Local energies of the spin-(1, ½, 1) Heisenberg trimerized chain

Each cell n ∈ ℤ has spins aₙ, bₙ and cₙ of lengths 1, ½ and 1 (ħ = 1), and

H = Σₙ [aₙ·bₙ + bₙ·cₙ + 0.25 cₙ·aₙ₊₁].

Bound the ground-state energy per cell, e, by Barta's inequality with Jastrow functions.

Bounds are rounded outwards (lower ones down, upper ones and ⟨H⟩ up), but a fraction's decimal after ≈ is rounded to the nearest. Gaps come from the printed bounds.

Turning a₁, c₁, b₂, a₃, c₃, b₄, … by π about z leaves no positive off-diagonal element. The ground state is then nonnegative, so for any ψ > 0, e is an average of the local energy Hψ/ψ per cell over configurations, and at least its minimum. For spins of length s and z component m, put ψ = φ Π √binomial(2s, s + m). A step from m to m ± 1 then contributes s ∓ m in place of a square root. A pattern lists the sites in the order a₁, b₁, c₁, a₂, … and repeats. In patterns, +, 0 and − are m = 1, 0 and −1.

For φ = 1 the local energy is 1.25 on +↑+, −0.25 on +↑0, −1.75 on +↑−, −2.75 on +↓+, −2.25 on +↓0 and −3.75 on +↓+−↑−, and a search of all patterns finds nothing lower than −3.75.

For φ = Πₙ u^((aᶻₙ)² + (cᶻₙ)²), lowering aᶻₙ and raising bᶻₙ multiplies φ by u^(−2aᶻₙ + 1); lowering bᶻₙ and raising cᶻₙ, by u^(2cᶻₙ + 1); lowering cᶻₙ and raising aᶻₙ₊₁, by u^(−2cᶻₙ + 2aᶻₙ₊₁ + 2) (with the values before the move).

pattern | local energy | at u = 7/4
+↑+ | 1.25 | 1.2500
+↑0 | 0.25 − 0.5u | −0.6250
+↑− | −0.25 − 0.5u⁻² − u⁻¹ | −0.9847
+↓+ | −0.75 − 2u⁻¹ | −1.8929
+↓0 | −0.75 − u⁻¹ − 0.5u | −2.1964
0↑0 | −u − 0.25u² | −2.5156
+↓+−↑− | −1.25 − 0.5u⁻² − 2u⁻¹ | −2.5561

Each piece of the local energy depends on at most two consecutive spins, so a configuration is a path through overlapping words, and the lowest is a cycle. The table shows a few, including the lowest from a search of them all, the pattern +↓+−↑−, so e ≥ −501/196 ≈ −2.5561.

For φ = Πₙ u^((aᶻₙ)² + (cᶻₙ)²) v^(2 (aᶻₙbᶻₙ + bᶻₙcᶻₙ)) w^(cᶻₙaᶻₙ₊₁), lowering aᶻₙ and raising bᶻₙ multiplies φ by u^(−2aᶻₙ + 1) v^(2aᶻₙ + 2cᶻₙ − 1) w^(−cᶻₙ₋₁); lowering bᶻₙ and raising cᶻₙ, by u^(2cᶻₙ + 1) v^(−2aᶻₙ − 2cᶻₙ − 1) w^(aᶻₙ₊₁); lowering cᶻₙ and raising aᶻₙ₊₁, by u^(−2cᶻₙ + 2aᶻₙ₊₁ + 2) v^(−2bᶻₙ + 2bᶻₙ₊₁) w^(cᶻₙ − aᶻₙ₊₁ − 1).

pattern | local energy | at u = 10/9, v = 5/7, w = 6/7
+↑+ | 1.25 | 1.2500
+↑0 | 0.25 − 0.5uv⁻³w | −1.0567
+↑− | −0.25 − 0.5u⁻²w − u⁻¹v⁻¹w | −1.6771
+↓+ | −0.75 − 2u⁻¹v³w⁻¹ | −1.5153
+↓+0↓0 | −0.75 − u⁻¹v³ − 0.5uv⁻¹w⁻¹ | −1.9854
+↓+−↑− | −1.25 − 0.5u⁻²v²w − 2u⁻¹v³w | −1.9894
0↑00↓0 | −uv⁻¹ − 0.125(u²v⁻²w⁻¹ + u²v²w⁻¹) | −2.0003

With words of four spins, the search finds no cycle below the pattern 0↑00↓0, so e ≥ −2.0003.

A matrix-product state of bond dimension 32 gives e ≤ −1.818. Each row below optimizes one factor for every product of z components of its type and of even degree. Distances count places in the order above. The factors printed above were simplified, so a row of the same type can do better. A gap is the distance to −1.818 as a fraction of |e| ≈ 1.818.

products | factors | e ≥ | gap | some lowest patterns | ⟨H⟩ in ψ | time
one site | 2 | −2.544 | 40% | 0↓0, +↓+−↑− | −1.041 | 0.01 s
pairs, distance ≤ 1 | 5 | −1.975 | 8.6% | +↓+0↓0, +↓+−↑−, 0↑00↓0 | −1.704 | 0.01 s
pairs, distance ≤ 2 | 8 | −1.959 | 7.8% | +↓+−↑−, 0↑00↓0, +↑−−↑+−↓++↓− | −1.654 | 0.02 s
pairs, distance ≤ 3 | 11 | −1.909 | 5.0% | +↓+−↑−, +↓0+↓−, 0↑00↓0 | −1.722 | 0.1 s
pairs, distance ≤ 4 | 14 | −1.908 | 5.0% | +↓+−↑−, +↓0+↓−, 0↑00↓0 | not computed | 0.5 s
degree ≤ 4, distance ≤ 1 | 6 | −1.975 | 8.6% | +↓+0↓0, +↓+−↑−, 0↑00↓0 | −1.683 | 0.02 s
degree ≤ 4, distance ≤ 2 | 16 | −1.921 | 5.7% | +↑0−↓0, +↓+−↑−, 0↑+0↓− | −1.708 | 0.08 s

So local energies and that state give −1.908 ≤ e ≤ −1.818. The lower bound comes from the optimized factors of the row “pairs, distance ≤ 4”, by a separate certificate that is not printed. For comparison, locally translation-invariant density matrices on eight spins give e ≥ −1.840 (0.7 s), a gap of 0.022, which is 4.1 times narrower than the 0.090 of local energies. Altogether, with those density matrices, −1.840 ≤ e ≤ −1.818.